The spectral gap from a supersymmetric partner

On the line let W = 3x³ − 1/2 and H₋ = −d²/dx² + W² − W′. Bound the gap Δ above its ground state.

Bounds are rounded outwards (lower ones down, upper ones up). Percentages come from the rounded numbers as printed.

With Q = d/dx + W, H₋ = Q†Q annihilates the normalizable exp(−∫W). QQ† has the same spectrum without that zero, so Δ is the lowest level of H = QQ† = −d²/dx² + V, with V = W² + W′. Here V = 9x⁶ − 3x³ + 9x² + 1/4.

The Bakry–Émery bound Δ ≥ inf 2W′ says nothing, as 2W′ = 18x² gets down to 0.

For real w(x), integrating ‖ψ′ + wψ‖² by parts gives H = A†A + U, with A = d/dx + w and U = V + w′ − w². As A†A ≥ 0, Δ ≥ inf U, and a number lies under U if the difference can be written with no negative term.

With w = ax, U = 9x⁶ − 3x³ + (9 − a²)x² + a + 1/4, and inf U is largest near a = 2.83. For w = 14x/5,
  w′ = 14/5 and w² = 196x²/25
  U = 9x⁶ − 3x³ + 29x²/25 + 61/20
  U − 61/20 = 9x⁶ − 3x³ + 29x²/25 = x²(x − 1/2)²[9(x + 1/2)² + 1/2] + 4x²(x − 5/16)² + 131x²/1600 ≥ 0
so Δ ≥ 61/20 = 3.05.

With w = kx³ + bx + a, U = (9 − k²)x⁶ − 2bkx⁴ − (2ak + 3)x³ + (−b² + 3k + 9)x² − 2abx − a² + b + 1/4, and inf U is largest near a = −0.114, b = 3.17 and k = 0.868. For w = x³ + 16x/5 − 3/20,
  w′ = 3x² + 16/5 and w² = x⁶ + 32x⁴/5 − 3x³/10 + 256x²/25 − 24x/25 + 9/400
  U = 8x⁶ − 32x⁴/5 − 27x³/10 + 44x²/25 + 24x/25 + 1371/400
  U − 1323/400 = (x + 1/4)²[8(x² − x/4 − 2/5)² + (x − 4/5)²] + 117x²/800 ≥ 0
so Δ ≥ 1323/400 > 3.307.

With w = sx³ + kx² + bx + a, U = (9 − s²)x⁶ − 2ksx⁵ − (2bs + k²)x⁴ − (2as + 2bk + 3)x³ + (−2ak − b² + 3s + 9)x² + (2k − 2ab)x − a² + b + 1/4, and inf U is largest near a = −0.119, b = 3.25, k = −0.353 and s = 1.02. For w = x³ − 11x²/30 + 97x/30 − 7/60,
  w′ = 3x² − 11x/15 + 97/30 and w² = x⁶ − 11x⁵/15 + 5941x⁴/900 − 586x³/225 + 527x²/50 − 679x/900 + 49/3600
  U = 8x⁶ + 11x⁵/15 − 5941x⁴/900 − 89x³/225 + 73x²/50 + 19x/900 + 12491/3600
  U − 173/50 = (361/31500)(x + 35/38)² + 8x²(x² + 11x/240 − 5/12)² + (39/800)x²(x − 12/13)² + 7417x²/409500 ≥ 0
so Δ ≥ 173/50 = 3.46.

No orthogonality is needed for an upper bound on the partner. Take ψ = φ = e^(−2x²), so that ψ′/φ = −4x. Averaging over the normalized φ², x is Gaussian with mean 0 and variance 1/8, so ⟨x²⟩ = 1/8, ⟨x³⟩ = 0 and ⟨x⁶⟩ = 15/512. Then
  kinetic = ⟨16x²⟩ = 2
  potential = ⟨9x⁶ − 3x³ + 9x² + 1/4⟩ = 135/512 + 9/8 + 1/4 = 839/512
and Δ ≤ 2 + 839/512 = 1863/512 < 3.639.

So 3.460 ≤ Δ ≤ 3.639, a gap of 5.0% of Δ itself. Numerically (uncertified) Δ ≈ 3.5791. On the same scale the lower bounds 3.050, 3.307 and 3.460 miss it by 15%, 7.6% and 3.3%, and the upper by 1.7%.